Closing an energy window from both sides: 5 electrons in 6 orbitals of CN²⁺ at 1.01 Å

CN²⁺, with its nuclei 1.01 Å apart along z. We keep 5 electrons in 6 localized ROHF/cc-pVTZ orbitals of the quartet, and freeze the other 6. Filled in the mean field: 1 = σ(C–N). Half filled: 2 = sp(C), 3 = πx(C–N), 4 = πy(C–N). Empty: 5 = πy*(C–N), 6 = σ*(C–N).

H = Σ h_pq E_pq + ½ Σ (pq|rs)(E_pq E_rs − δ_qr E_ps), where E_pq = a_p†a_q + b_p†b_q, and a and b annihilate up and down electrons. Our bounds are for this finite model, defined by these rounded integrals, with h_pq = h_qp, (pq|rs) = (qp|rs) = (rs|pq) and all others zero. All energies are in millihartree.
h11 = −5104, h22 = −3447, h33 = −3907, h44 = −3907, h55 = −3204, h66 = −2616, h12 = 157, h16 = 69, h26 = −126, h45 = 23
(11|11) = 948, (11|22) = 513, (11|33) = 714, (11|44) = 714, (11|55) = 615, (11|66) = 769, (22|22) = 769, (22|33) = 484, (22|44) = 484, (22|55) = 520, (22|66) = 542, (33|33) = 648, (33|44) = 592, (33|55) = 544, (33|66) = 630, (44|44) = 648, (44|55) = 587, (44|66) = 630, (55|55) = 573, (55|66) = 583, (66|66) = 693
(12|12) = 24, (13|13) = 116, (14|14) = 116, (15|15) = 31, (16|16) = 129, (23|23) = 28, (24|24) = 28, (25|25) = 62, (26|26) = 49, (34|34) = 28, (35|35) = 16, (36|36) = 41, (45|45) = 157, (46|46) = 41, (56|56) = 45
(11|12) = −89, (11|16) = −65, (11|26) = 57, (11|45) = −47, (22|12) = 12, (22|16) = 69, (22|26) = −81, (22|45) = 132, (33|12) = −40, (33|16) = −40, (33|26) = 39, (33|45) = −37, (44|12) = −40, (44|16) = −40, (44|26) = 39, (44|45) = −43, (55|12) = −22, (55|16) = −22, (55|26) = 17, (55|45) = −16, (66|12) = −55, (66|16) = −42, (66|26) = 25, (66|45) = −21
(12|16) = 31, (12|26) = −9, (12|45) = 32, (13|23) = 15, (13|36) = −3, (14|15) = −12, (14|24) = 15, (14|25) = 39, (14|46) = −3, (14|56) = 65, (15|24) = 16, (15|25) = 14, (15|46) = 34, (15|56) = −5, (16|26) = −34, (16|45) = 109, (23|36) = 18, (24|25) = 39, (24|46) = 18, (24|56) = 10, (25|46) = 14, (25|56) = 24, (26|45) = −37, (34|35) = −3, (46|56) = 1

We want a narrow window on the energy E of the lowest quartet. Is the lower bound or the trial state more at fault? The variational 2-RDM (two-electron reduced density matrix) lower bound, or bootstrap, is a semidefinite program. Its unknowns are the one- and two-body moments (expectation values), and it minimizes ⟨H⟩ under conditions that the true state meets. The moments that it finds, the minimizer, need not be those of any state. They can be taken real, and averaged over spin rotations and the changes of orbitals' signs that leave H unchanged. For an open shell, averaging over rotations makes the program smaller but the bound weaker. We start with the sum rules ⟨N⟩ = 5, ⟨E_pq N⟩ = 5⟨E_pq⟩ and ⟨S²⟩ = 15/4, and with ⟨O†O⟩ ≥ 0 for every O that removes two electrons (the P condition), adds two (Q) or moves one (G). At each step we try further conditions, going on to larger ones, up to a limit, if none gains much. We shortlist them by their results, and from that list keep the cheapest that gains at least nine tenths as much as the best. We then try some larger trial states, and take the smallest that would gain more than that condition did. As if full CI were out of reach, we allow at most 71 coefficients.

For orbital 1, say, n1 = E11, m1 = 2 − n1, q1 = n1 − 1, S1 is its spin, and z1, s1 and d1 project on zero, single and double occupation. A configuration lists the number of electrons in each orbital. The upper bound comes from a cheap configuration-interaction (CI) trial state, here CI in the configurations 211100, 111011, 011102, 201011 and 101210, at −15431.378. Its main configurations, with their weights rounded down, are 211100 99.5%, 111011 0.21%, 101210 0.10%, 011102 0.07%, 201011 0.06%. We start from the minimizer's likeliest configuration, and add others, now and later, in order of their gains in perturbation theory. Numbers are computed in floating point unless they are called proved. Proved bounds are rounded outwards. Unproved energies and gains can be off by 1 in their last digit, as we round them so that they add up. Working uses the printed numbers, an expectation value given without working uses the unrounded moments, and a 0 may be a small number rounded.

Step 1. P, Q and G give −15438.769, which leaves a gap of 7.391. We show a few of the moments, rounded, in units of 10⁻⁴. We mostly pick ones that differ a lot from the trial state's, or that a test below depends on.
moment | meaning | trial state | minimizer
n5 | electrons in πy*(C–N) | 38 | 78
z1 | σ(C–N) empty | 7 | 35
m1n5 | holes in σ(C–N) times electrons in πy*(C–N) | 31 | 125
S1·S3 | spin correlation of σ(C–N) and πx(C–N) | 5 | 21
S3·S6 | spin correlation of πx(C–N) and σ*(C–N) | 0 | 16
E61² | a pair from σ(C–N) to σ*(C–N) | −546 | −752
E51E64 | electrons from σ(C–N) to πy*(C–N) and from πy(C–N) to σ*(C–N) | 114 | −180
Against the trial state, the minimizer changes the terms of H that move no electrons by +8.43. Among the others, it saves most on moving two electrons from σ(C–N) and πy(C–N) to πy*(C–N) and σ*(C–N) (−2.96), then a pair from σ(C–N) to σ*(C–N) (−2.66), then two electrons from sp(C) and πy(C–N) to πy*(C–N) and σ*(C–N) (−2.24).

Erdahl's T1 condition is ⟨O†O + OO†⟩ ≥ 0 for any sum O of products of three annihilators. The three-body terms cancel. T2 is like T1, but for products of a creator followed by two annihilators. The negative eigenvalues of the whole T1 matrix, over spin orbitals, add up to −328 in those units, with most weight on products of the orbitals 156 (13%), 136 (12%), 135 (10%) and 115 (7%). Those of T2 add up to −1988, led by 1†15 (5%), 6†15 (5%), 5†16 (4%) and 1†16 (3%).

To find the numbered tests, we scan thousands of simple inequalities at the minimizer, and pick a few that it breaks, favouring short ones with a large estimated gain.

(1) The spin of πx(C–N) can couple to σ(C–N) only while that holds one electron, and S1·S3 is −¾ in a singlet and ¼ in a triplet. So S1·S3 ≤ ¼ s1.
⟨¼ s1 − S1·S3⟩ = ¼(15) − 21 = −17.25, which is impossible. The trial state gives 2.8.

(2) An odd number of electrons in πx(C–N) leaves a net spin. With Y = q3 and T = 2 S1 − S3 + 2 S6, Y + 2Tz is odd, so its square is at least 1, and averaging over rotations gives 3Y² + 4T² ≥ 3.
⟨Y²⟩ = ⟨1 − s3⟩ = 10000 − 9985 = 15
⟨T²⟩ = ⟨3 s1 + ¾ s3 + 3 s6 − 4 S1·S3 + 8 S1·S6 − 4 S3·S6⟩ = 3(15) + ¾(9985) + 3(35) − 4(21) + 8(−13) − 4(16) ≈ 7387
⟨3Y² + 4T² − 3⟩ = 3(15) + 4(7387) − 30000 = −407, which is impossible. The trial state gives 198. Mixing in 407/605 ≈ 67% of the trial state would repair it, so alone it can close at most that much of the gap.

Three sets in braces give the orbitals for each of O's three factors. We can ask that a few orbitals have a positive reduced density matrix, with only the electron numbers and spins that the other orbitals can complete. Its higher moments are new unknowns, shared with any other condition on those orbitals.
A condition's cost is its number of Lagrange multipliers: one for an equation or inequality, and r(r + 1)/2 for each spin block with r rows, which makes 2034 for P, Q and G. Its least eigenvalue is that of its matrix at the current minimizer, in the moments' units, with a row for each distinct product of operators. Its gain is the rise in the bound when we add it and solve again. A density matrix has a row for each allowed state. Higher moments are chosen to make the least eigenvalue as large as possible, even where kept conditions share them.
To search for good orbitals for a type of condition, we estimate the gains of many choices, solve with up to three of the most promising, and list the best. Other candidates may just take the orbitals of a numbered test. In all we solve with 11 conditions, and list 6.
condition | cost | least eigenvalue | gain
(2) alone | 1 | – | 0.249
(1) alone | 1 | – | 0.456
density matrix of {1,3} | 14 | −8.4 | 0.480
density matrix of {1,3,6} | 76 | −3.4 | 0.897
T1 on {1}{3,4,6}{2,4,5,6} | 255 | −20 | 0.815
T2 on {1,6}†{3,5}{1,5,6} | 308 | −24 | 1.159
We keep T2 on {1,6}†{3,5}{1,5,6}, and the gap falls to 6.232.

We can also lower the upper bound. The trial state has 8 coefficients, one for each spin-adapted configuration, and we try some with more.
trial state | coefficients | fall in energy
the same CI with 121010 and 011120 added | 10 | 1.146
CI with a fixed number of electrons in each group of orbitals (2 in {1,5}, 1 in {2,6}, 2 in {3,4}) | 16 | −12.042
CI with at most three singly occupied orbitals | 60 | −4.321
CISD (up to two electrons moved from 211100) | 63 | 2.125
We move to CISD (up to two electrons moved from 211100), at −15433.503, and the gap falls to 4.107.

Step 2.
moment | meaning | trial state | minimizer
q3 | excess electrons in πx(C–N) | 0 | −21
s3 | πx(C–N) singly occupied | 10000 | 9979
S3·S5 | spin correlation of πx(C–N) and πy*(C–N) | 10 | 19
E31² | a pair from σ(C–N) to πx(C–N) | 0 | −17
E51E64 | electrons from σ(C–N) to πy*(C–N) and from πy(C–N) to σ*(C–N) | 111 | −141

The negative eigenvalues of T1 add up to −232, led by 156 (14%), 126 (9%), 145 (9%) and 144 (8%). Those of T2 add up to −1320, led by 5†16 (3%), 4†16 (3%), 6†44 (3%) and 6†56 (3%).

(3) While πx(C–N) holds one electron, the other orbitals have spin 1 or 2, to make 3/2 in all. Then S3·S = ½(S² + S3² − (S − S3)²) is 5/4 or −¾. So S3·S ≤ (5/4) s3.
⟨S3·S⟩ = ⟨¾ s3 + S1·S3 + S2·S3 + S3·S4 + S3·S5 + S3·S6⟩ = ¾(9979) + 9 + 2487 + 2489 + 19 + 5 ≈ 12493
⟨(5/4) s3 − S3·S⟩ = (5/4)(9979) − 12493 = −19.25, which is impossible. The trial state gives 0.

(4) An orbital that is empty or doubly occupied acts as a spin ½ (Anderson's pseudospin), which adding a pair flips. W = ¼[(n1 − 1)(n3 − 1) − (E13² + E31²)] is a product of the pseudospins of σ(C–N) and πx(C–N). It is ¼ or −¾ if neither is singly occupied, and otherwise 0. So W ≤ ¼(1 − s3).
⟨¼(1 − s3) − W⟩ = ⟨¼ − ¼ q3 − ¼ s3 + ¼ m1q3 + ½ E31²⟩ = 2500 − ¼(−21) − ¼(9979) + ¼(−24) + ½(−17) = −4, which is impossible. The trial state gives 0.

T2′ extends T2 by letting each of its two squares add its own single annihilators, on any of the same orbitals, to O. Braces limit O to some orbitals.
We solve with 9 conditions, and list 6.
condition | cost | least eigenvalue | gain
(3) alone | 1 | – | 0.229
(4) alone | 1 | – | 0.016
density matrix of {1,3,6} | 76 | −0.92 | 0.247
density matrix of {1,2,5,6} | 372 | −0.77 | 1.924
T2′ on {1,2,6} | 606 | −7.1 | 0.166
T1 on {1,4,5}{1,2,4,5}{2,4,5,6} | 685 | −23 | 1.256
We keep the density matrix of {1,2,5,6}, and the gap falls to 2.183.

trial state | coefficients | fall in energy
the same CI with 001121, 021011 and 011012 added | 66 | 0.013
the same CI with 001121, 021011, 011012 and 001211 added | 67 | 0.015
The condition gained more, so the trial state stays.

Step 3.
moment | meaning | trial state | minimizer
d5 | πy*(C–N) doubly occupied | 3 | 13
q3 | excess electrons in πx(C–N) | 0 | −14
s3 | πx(C–N) singly occupied | 10000 | 9983
S4·S6 | spin correlation of πy(C–N) and σ*(C–N) | 0 | 8
E51E64 | electrons from σ(C–N) to πy*(C–N) and from πy(C–N) to σ*(C–N) | 111 | 30
Against the trial state, the minimizer changes the terms of H that move no electrons by +3.08. Among the others, it saves most on moving two electrons from σ(C–N) and πy(C–N) to πy*(C–N) and σ*(C–N) (−1.17), then two electrons from σ(C–N) and sp(C) to πy(C–N) and πy*(C–N) (−1.00), then two electrons from sp(C) and πy(C–N) to πy*(C–N) and σ*(C–N) (−0.91).

The negative eigenvalues of T1 add up to −163, led by 145 (12%), 146 (10%), 144 (9%) and 126 (7%). Those of T2 add up to −798, led by 4†16 (4%), 1†14 (3%), 2†45 (3%) and 5†45 (3%).

(5) Let T = S3 + S4, the spin of πx(C–N) and πy(C–N), and R = S − T. They must couple to spin 3/2, so T·S = ½(S² + T² − R²) is 0 if T² = 0, and otherwise has these ranges: T² = ¾, −¾ to 5/4; T² = 2, −3/2 to 5/2. So 1 + 2 T² − 2 T·S ≥ 0.
⟨T·R⟩ = ⟨S1·S3 + S2·S3 + S3·S5 + S3·S6 + S1·S4 + S2·S4 + S4·S5 + S4·S6⟩ = 7 + 2489 + 14 + 4 + 3 + 2494 + (−2) + 8 = 5017
With T·S = T² + T·R, ⟨1 + 2 T² − 2 T·S⟩ = ⟨1 − 2 T·R⟩ = 10000 − 2(5017) = −34, which is impossible. The trial state gives 0.3.

(6) The spin of πx(C–N) can couple to πy*(C–N) only while that holds one electron. So S3·S5 ≤ ¼ s5.
⟨¼ s5 − S3·S5⟩ = ¼(33) − 14 = −5.75, which is impossible. The trial state gives 0.8.

Doublet or quartet limits O to that spin.
We solve with 11 conditions, and list 8.
condition | cost | least eigenvalue | gain
(6) alone | 1 | – | 0.073
(5) alone | 1 | – | 0.144
(5) for every choice of orbitals | 15 | – | 0.197
(6) for every choice of orbitals | 30 | – | 0.090
density matrix of {1,4,5,6} | 372 | −0.78 | 0.855
doublet T1 on {1,4,5}{2,5,6}{1,2,4,5} | 561 | −11 | 0.633
T1 on {1,4,5}{1,2,4,5}{2,4,5,6} | 685 | −17 | 0.673
T1 on {1,3}{1,4,5}{2,4,5,6} | 771 | −6.5 | 0.347
We keep the density matrix of {1,4,5,6}, and the gap falls to 1.328.

trial state | coefficients | fall in energy
the same CI with 001121, 021011 and 011012 added | 66 | 0.013
the same CI with 001121, 021011, 011012 and 001211 added | 67 | 0.015
The condition gained more, so the trial state stays.

Step 4.
moment | meaning | trial state | minimizer
s3 | πx(C–N) singly occupied | 10000 | 9988
s4 | πy(C–N) singly occupied | 9956 | 9967
S3·S4 | spin correlation of πx(C–N) and πy(C–N) | 2489 | 2492
S3·S6 | spin correlation of πx(C–N) and σ*(C–N) | 0 | 3
E52E64 | electrons from sp(C) to πy*(C–N) and from πy(C–N) to σ*(C–N) | −245 | −323

The negative eigenvalues of T1 add up to −90, led by 123 (10%), 126 (9%), 136 (7%) and 122 (7%). Those of T2 add up to −527, led by 4†16 (3%), 4†12 (3%), 5†45 (3%) and 5†25 (2%).

(7) Let T = S2 + S3, the spin of sp(C) and πx(C–N), and R = S − T. They must couple to spin 3/2, so T·S = ½(S² + T² − R²) is 0 if T² = 0, and otherwise has these ranges: T² = ¾, −¾ to 5/4; T² = 2, −3/2 to 5/2. So 1 + 2 T² − 2 T·S ≥ 0.
⟨T·R⟩ = ⟨S1·S2 + S2·S4 + S2·S5 + S2·S6 + S1·S3 + S3·S4 + S3·S5 + S3·S6⟩ = 1 + 2490 + 3 + (−3) + 9 + 2492 + 12 + 3 = 5007
With T·S = T² + T·R, ⟨1 + 2 T² − 2 T·S⟩ = ⟨1 − 2 T·R⟩ = 10000 − 2(5007) = −14, which is impossible. The trial state gives 0.7.

Three-positivity is ⟨O†O⟩ ≥ 0 for every O with terms of degree one and three, with the three-body moments as new unknowns.
We solve with 13 conditions, and list 7.
condition | cost | least eigenvalue | gain
(7) alone | 1 | – | 0.037
(7) for every choice of orbitals | 15 | – | 0.057
density matrix of {1,2,3,6} | 372 | −0.69 | 0.396
T1 on {1,4,5}{1,2,4,5}{2,4,5,6} | 685 | −9.9 | 0.265
doublet T1 on {1,5}{1,3,4,6}{1,2,3,5,6} | 1035 | −7.7 | 0.280
three-positivity on {1,2,3} | 1094 | −4.1 | 0.088
T1 on {1,5}{1,2,3,4,6}{1,2,3,4,6} | 1171 | −8.9 | 0.391
We keep the density matrix of {1,2,3,6}, and the gap falls to 0.932.

trial state | coefficients | fall in energy
the same CI with 001121, 021011 and 011012 added | 66 | 0.013
the same CI with 001121, 021011, 011012 and 001211 added | 67 | 0.015
The condition gained more, so the trial state stays.

Step 5. The unit is now 10⁻⁵.
moment | meaning | trial state | minimizer
d5 | πy*(C–N) doubly occupied | 27 | 83
s4 | πy(C–N) singly occupied | 99555 | 99697
S3·S4 | spin correlation of πx(C–N) and πy(C–N) | 24889 | 24946
E41E52 | electrons from σ(C–N) to πy(C–N) and from sp(C) to πy*(C–N) | −3436 | −3964
E62E54 | electrons from sp(C) to σ*(C–N) and from πy(C–N) to πy*(C–N) | 2424 | 3095
Against the trial state, the minimizer changes the terms of H that move no electrons by +1.14. Among the others, it saves most on moving two electrons from sp(C) and πy(C–N) to πy*(C–N) and σ*(C–N) (−0.68), then two electrons from σ(C–N) and sp(C) to πy(C–N) and πy*(C–N) (−0.39), then a pair from σ(C–N) to σ*(C–N) (−0.38).

The negative eigenvalues of T1 add up to −442, led by 134 (13%), 126 (11%), 144 (11%) and 135 (7%). Those of T2 add up to −3050, led by 4†16 (4%), 5†45 (4%), 5†25 (3%) and 6†44 (3%).

(8) The spin of πx(C–N) can couple to πy(C–N) only while that holds one electron. So S3·S4 ≤ ¼ s4.
⟨¼ s4 − S3·S4⟩ = ¼(99697) − 24946 = −21.75, which is impossible. The trial state gives 0.1.

We solve with 13 conditions, and list 7.
condition | cost | least eigenvalue | gain
(8) alone | 1 | – | 0.026
(8) for every choice of orbitals | 30 | – | 0.072
doublet T1 on {4,6}{1,2,5}{1,2,4,5,6} | 465 | −53 | 0.155
T2 on {1,2,4,5,6}†{3}{1,4,5,6} | 1030 | −61 | 0.167
three-positivity on {3,4,5} | 1094 | −46 | 0.094
T1 on {1,5}{1,2,3,4,6}{1,2,3,4,6} | 1171 | −57 | 0.236
T1 on {1,2,6}{4,5,6}{1,2,3,4} | 1396 | −52 | 0.266
We keep T1 on {1,2,6}{4,5,6}{1,2,3,4}, and the gap falls to 0.666.

trial state | coefficients | fall in energy
the same CI with 001121, 021011 and 011012 added | 66 | 0.013
the same CI with 001121, 021011, 011012 and 001211 added | 67 | 0.015
The condition gained more, so the trial state stays.

We stop here, at our limit of five steps.

These five additions cost 2820. Leaving out each addition in turn would lose 0.000, 0.315, 0.466, 0.336 and 0.266. So T2 on {1,6}†{3,5}{1,5,6} could now be dropped. For comparison, with the last trial state, P, Q and G would leave 2.062 with all of T1 at a cost of 2695, or 0.075 with all of T2′ at a cost of 30201.

For the member of the multiplet with Sz = S, which S₊ annihilates, instead of the average over rotations, P, Q and G alone would cost 5772 and leave an energy gap of 0.051.

For the conditions that we kept, the Lagrange multipliers write H as a constant plus terms with nonnegative expectation values (a sum-of-squares certificate, too long to print). Rounding them and the trial state, checking in exact arithmetic and rounding the result outwards proves −15434.170 ≤ E ≤ −15433.502.
Evaluating the certificate in the trial state shows where the remaining gap is, rounded so as to add up: 0.072 in P, 0.249 in G, 0.035 in the density matrix of {1,2,5,6}, 0.055 in the density matrix of {1,4,5,6}, 0.023 in the density matrix of {1,2,3,6} and 0.232 in T1 on {1,2,6}{4,5,6}{1,2,3,4}. The other conditions have under 0.001 each. Full CI, which is affordable here, gives −15433.518, so 0.015 of the gap is the trial state's own error.